Glauber dynamics of the Ising antiferromagnet in a field on the cubic lattice with a site on every edge

Every site of the cubic lattice with a site on every edge (each corner site has 6 neighbours; each edge site has 2 neighbours) has a spin + or −. A configuration's weight has a factor 3/5 per bond with equal spins and 3 per +. At rate 1 each site is redrawn given the rest. Bound the generator's least nonzero decay rate Δ, for all large periodic systems whose sides are multiples of 6 cells.

All bounds and ranges are rounded outwards (lower limits down, upper ones up). The percentage width comes from the printed bounds.

Dobrushin's bound. A one-site difference between two coupled copies heals at rate 1. It spreads to a neighbour no faster than its influence, the total variation by which it changes that neighbour's law. So Δ ≥ 1 − Σ influence. Throughout, outside neighbours are treated as independent, even if shared or adjacent, which only adds cases. A site's law, as one neighbour (the partner) changes, with one row for each value of its odds:
other neighbours | odds +:− without the partner | P(+) if the partner is +, − | influence (decimals rounded up)
corner site:
+++++ | 729:3125 | 2187/17812, 243/868 | 0.1572
++++− | 81:125 | 243/868, 27/52 | 675/2821
+++−− | 9:5 | 27/52, 3/4 | 3/13
++−−− | 5:1 | 3/4, 25/28 | 1/7
+−−−− | 125:9 | 25/28, 625/652 | 75/1141
−−−−− | 3125:81 | 625/652, 15625/15868 | 0.0261
edge site:
+ | 9:5 | 27/52, 3/4 | 3/13
− | 5:1 | 3/4, 25/28 | 1/7
With the largest influences rounded up, weighting corner and edge sites 12:7 multiplies each term by the neighbour's weight over the site's, and 1 − max((7/2)·3/13, (24/7)·0.2393) gives Δ ≥ 0.179.

Pairs. Minus the generator is a sum H of projectors hₓ = 1 − (conditional average over site x), which commute unless adjacent, so H² ≥ H + Σ{h,h′} over bonds. Also {h,h′} ≥ −c(th + h′/t) for any t > 0, with c the two sites' maximal correlation given the rest. The largest distinct values:
their odds without each other | joint weights | c²
729:3125, 9:5 | [[6561,6075], [46875,15625]] | 0.0363
729:3125, 5:1 | [[2187,729], [15625,1875]] | 0.0225
81:125, 9:5 | [[729,675], [1875,625]] | 810000²/(1404·2500·2604·1300) = 0.0552
81:125, 5:1 | [[243,81], [625,75]] | 32400²/(324·700·868·156) = 0.0342
9:5, 9:5 | [[81,75], [75,25]] | 3600²/(156·100·156·100) = 9/169
9:5, 5:1 | [[27,9], [25,3]] | 144²/(36·28·52·12) = 3/91
So c ≤ 0.235. Then weighting corner and edge sites 7:4 multiplies each term by the neighbour's weight over the site's, and 1 − max((24/7)·0.235, (7/2)·0.235) gives Δ ≥ 0.1775.

The coefficient of h may depend on the other sites, which h leaves alone. An exact check shows {h,h′} + ah + a′h′ ≥ 0 with these a, listed by the site's odds without its partner, for partner +, −:
corner site: 729:3125 → 0.119, 0.032; 81:125 → 0.137, 0.118; 9:5 → 0.12, 0.165; 5:1 → 0.074, 0.165; 125:9 → 0.028, 0.142; 3125:81 → 0.005, 0.119
edge site: 9:5 → 0.356, 0.487; 5:1 → 0.226, 0.356
Over its bonds, a site's a add up, for example, to 6·0.119 = 0.714 amid ++++++ (corner); 0.032 + 5·0.137 = 0.717 amid +++++− (corner); 2·0.118 + 4·0.12 = 0.716 amid ++++−− (corner); 3·0.165 + 3·0.074 = 0.717 amid +++−−− (corner); 2·0.356 = 0.712 amid ++ (edge); 0.487 + 0.226 = 0.713 amid +− (edge); 2·0.356 = 0.712 amid −− (edge). The largest possible sum is 0.717, so Δ ≥ 0.283.

Clusters. A semidefinite program shares the products in H² among the bonds and the connected sets of k sites, so that each set's Σb{h,h′} + Σah is ≥ 0 for every boundary. Then Δ ≥ 1 − Σa, summed over the sets that contain a site.
k | shapes | boundary cases | Δ ≥ (each a constant) | Δ ≥ (each a depends on the neighbours) | unknowns in the latter | seconds
2 | 1 | 12 | 0.185 | 0.288 | 16 | 0.01
3 | 2 | 48 | 0.265 | 0.313 | 54 | 0.06
4 | 2 | 88 | 0.275 | 0.319 | 84 | 0.5
5 | 4 | 259 | 0.283 | 0.324 | 158 | 12
Without the positive products of non-neighbours, k = 5 gives 0.300.

Upper bound. Δ ≤ ⟨H²⟩/⟨H⟩ for any test function. Take Σεₓuₓ, with u = 1, −1 on +, − and ε alternating in sign, of size 2:1 on corner and edge sites. With dₓ = hₓuₓ, the ratio is 1 + 2Σ_bonds Re(ε*ε′)⟨dd′⟩/Σ_sites |ε|²⟨d²⟩. Each average lies between its extremes over all boundary conditions of a surrounding patch:
patch | ⟨d²⟩ corner | ⟨d²⟩ edge | ⟨dd′⟩ | Δ ≤
8 sites (0.02 s) | 0.679 to 0.75 | 0.538 to 0.88 | 0.106 to 0.171 | 0.549
10 sites (0.02 s) | 0.689 to 0.75 | 0.556 to 0.855 | 0.109 to 0.166 | 0.530
14 sites (0.03 s) | 0.703 to 0.748 | 0.591 to 0.742 | 0.117 to 0.143 | 0.462
20 sites (0.5 s) | 0.707 to 0.747 | 0.604 to 0.739 | 0.12 to 0.142 | 0.447
Per cell, the last is 1 + (−24·0.12)/(4·0.747 + 3·0.739). So 0.324 ≤ Δ ≤ 0.447, a width of 28% of the upper bound.